Closed-form bounds for a C₂₂H₁₆ hydrocarbon with four hexagons in the Hubbard model

The molecule is C₂₂H₁₆, with the SMILES C=Cc1cccc2c1c(-c1ccccc1)cc1ccccc12. Its 22 carbons, numbered in that order, have one π orbital each, and the 25 bonds are 1–2–…–15, 16–17–…–22, 3–8, 7–22, 9–16, 10–15 and 17–22. The Hamiltonian is H = −t Σ hᵢⱼ + U Σ nᵢ↑nᵢ↓, where hᵢⱼ = Σσ (c†ᵢσ cⱼσ + h.c.) hops along a bond. Here t = 1 and U = 2.4, so energies are in units of t.

We bracket E₀, the lowest energy of this finite lattice model with 22 π electrons, from the bond graph and its spectrum. Working figures are rounded, while bounds come from interval arithmetic.

Bounds are rounded outwards (lower ones down, upper ones up), and working figures to the nearest. Gaps and percentages come from the printed bounds, and a percentage after “at least” is rounded down.

The graph is bipartite, with the 11 atoms 1, 3, 5, 7, 9, 11, 13, 15, 17, 19 and 21 on one sublattice and 11 on the other, so by Lieb's theorem the ground state has spin 0. Its adjacency matrix A has no zero eigenvalues, and the eigenvalues are ±x, where y = x² solves y¹¹ − 25y¹⁰ + 265y⁹ − … − 100 = 0. So x = 2.5241, 2.1167, 2.0335, 1.5919, 1.5030, 1.1946, 1.1698, 1, 0.8477, 0.7014 and 0.4630. Dropping the repulsion gives E₀ ≥ −2Σx ≥ −30.292.

Langer and Mattis's bound splits H − 13.2 by spin, into two copies of Tσ + 0.6Σsᵢ(nᵢσ − ½), where Tσ is one spin's hopping and sᵢ = 2nᵢ,−σ − 1 = ±1 is conserved. With s the diagonal matrix of those signs, each is at least −½tr√(A² + 0.36 − 0.6(As + sA)). Changing sign on one sublattice reverses only the last term, so by concavity it can be dropped:
E₀ ≥ 13.2 − tr√(A² + 0.36) ≈ 13.2 − 2(2.5944 + 2.2001 + 2.1202 + 1.7012 + 1.6183 + 1.3368 + 1.3147 + 1.1662 + 1.0386 + 0.9230 + 0.7579) = −20.3428, and the certified bound is E₀ ≥ −20.343.

Counting closed walks avoids the eigenvalues. From tr A² = 50, Jensen's inequality gives E₀ ≥ 13.2 − 22√(25/11 + 0.36) ≥ −22.497. The graph has 25 bonds, 35 two-bond paths, 51 three-bond paths, seven three-armed stars and four 6-cycles, so tr A⁴ = 2×25 + 4×35 = 190 and tr A⁶ = 2×25 + 12×35 + 6×51 + 12×7 + 12×4 = 908. The Gauss rule with these moments of y = x² has nodes at the roots of 140y² − 873y + 775, 1.072 and 5.164, with weights 15.544 and 6.456. It can only overestimate √(y + 0.36), whose fourth derivative is negative, so E₀ ≥ −20.575, which recovers 89% of the 2.154 that Jensen lost.

For upper bounds, let the two spins fill the negative levels of −A with opposite staggered potentials ±Δ. At Δ = 0.4, with ω = √(x² + Δ²), each eigenvalue ±x contributes −x²/ω to the hopping energy and Δ/ω to the total staggered moment.

x | eigenvalues | ω | x²/ω | Δ/ω
2.5241 | 2 | 2.5556 | 2.4930 | 0.1565
2.1167 | 2 | 2.1542 | 2.0799 | 0.1857
2.0335 | 2 | 2.0725 | 1.9952 | 0.1930
1.5919 | 2 | 1.6414 | 1.5439 | 0.2437
1.5030 | 2 | 1.5553 | 1.4525 | 0.2572
1.1946 | 2 | 1.2598 | 1.1328 | 0.3175
1.1698 | 2 | 1.2363 | 1.1069 | 0.3235
1.0000 | 2 | 1.0770 | 0.9285 | 0.3714
0.8477 | 2 | 0.9373 | 0.7667 | 0.4268
0.7014 | 2 | 0.8074 | 0.6093 | 0.4954
0.4630 | 2 | 0.6119 | 0.3503 | 0.6537

The hopping energy is −28.9180, and the moment per atom is m = 0.32949. Each atom's double occupancy is (1 − mᵢ²)/4, and uneven moments only lower the total, so this spin-density wave's repulsion is at most 13.2(1 − m²) ≈ 11.7670, and E₀ ≤ −17.150. A self-consistent unrestricted determinant reaches −17.191, with |n↑ − n↓| = 0.61 (1), 0.45 (2), 0.40 (16), 0.37 (4, 6), 0.34 (18), 0.33 (5), 0.32 (21), 0.30 (3, 9, 20), 0.29 (19), 0.28 (11, 15), 0.27 (8, 13), 0.26 (7), 0.25 (12, 14), 0.24 (22), 0.23 (17) and 0.22 (10) on the atoms in brackets.

The free determinant Φ can also be mixed with Σ(nᵢ↑ − ½)(nᵢ↓ − ½)Φ. Φ's bond orders pᵢⱼ = (sign A)ᵢⱼ are 0.902 (1–2), 0.421 (2–3), 0.638 (3–4), 0.533 (3–8), 0.642 (4–5), 0.689 (5–6), 0.586 (6–7), 0.554 (7–8), 0.457 (7–22), 0.480 (8–9), 0.383 (9–10), 0.708 (9–16), 0.614 (10–11), 0.678 (11–12), 0.659 (12–13), 0.522 (16–17), 0.570 (17–18), 0.536 (17–22), 0.708 (18–19), 0.622 (19–20), 0.699 (20–21) and 0.593 (21–22) up to symmetry. Before rounding, they have Σp⁴ = 4.120 over all pairs and Σp³ = 6.085 over bonds. By Wick's theorem the new state has norm² v = (22 + 2×4.120)/16 = 1.890, and lies (30.291 + 2×6.085)/(4v) = 5.617 above Φ. This two-state mixture has about −17.091 + 2.8085 − √(2.8085² + 5.76v), and gives E₀ ≤ −18.615.

With the two-state mixture, −20.343 ≤ E₀ ≤ −18.615, a gap of 9.3% of that state's binding energy from separate atoms. A matrix-product state of bond dimension 200 reaches −19.151, so at least 31% of that gap is on the upper side. The ground state is also a trial state at any other U′, with energy E₀ + (U′ − 2.4)D, where D = Σ⟨nᵢ↑nᵢ↓⟩. Langer and Mattis's bound is −25.408 at U′ = 1 and −15.313 at U′ = 4.5, so (−15.313 + 19.151)/2.1 ≤ D ≤ (−19.151 + 25.408)/1.4. The mean double occupancy D/22 therefore lies between 0.083 and 0.204.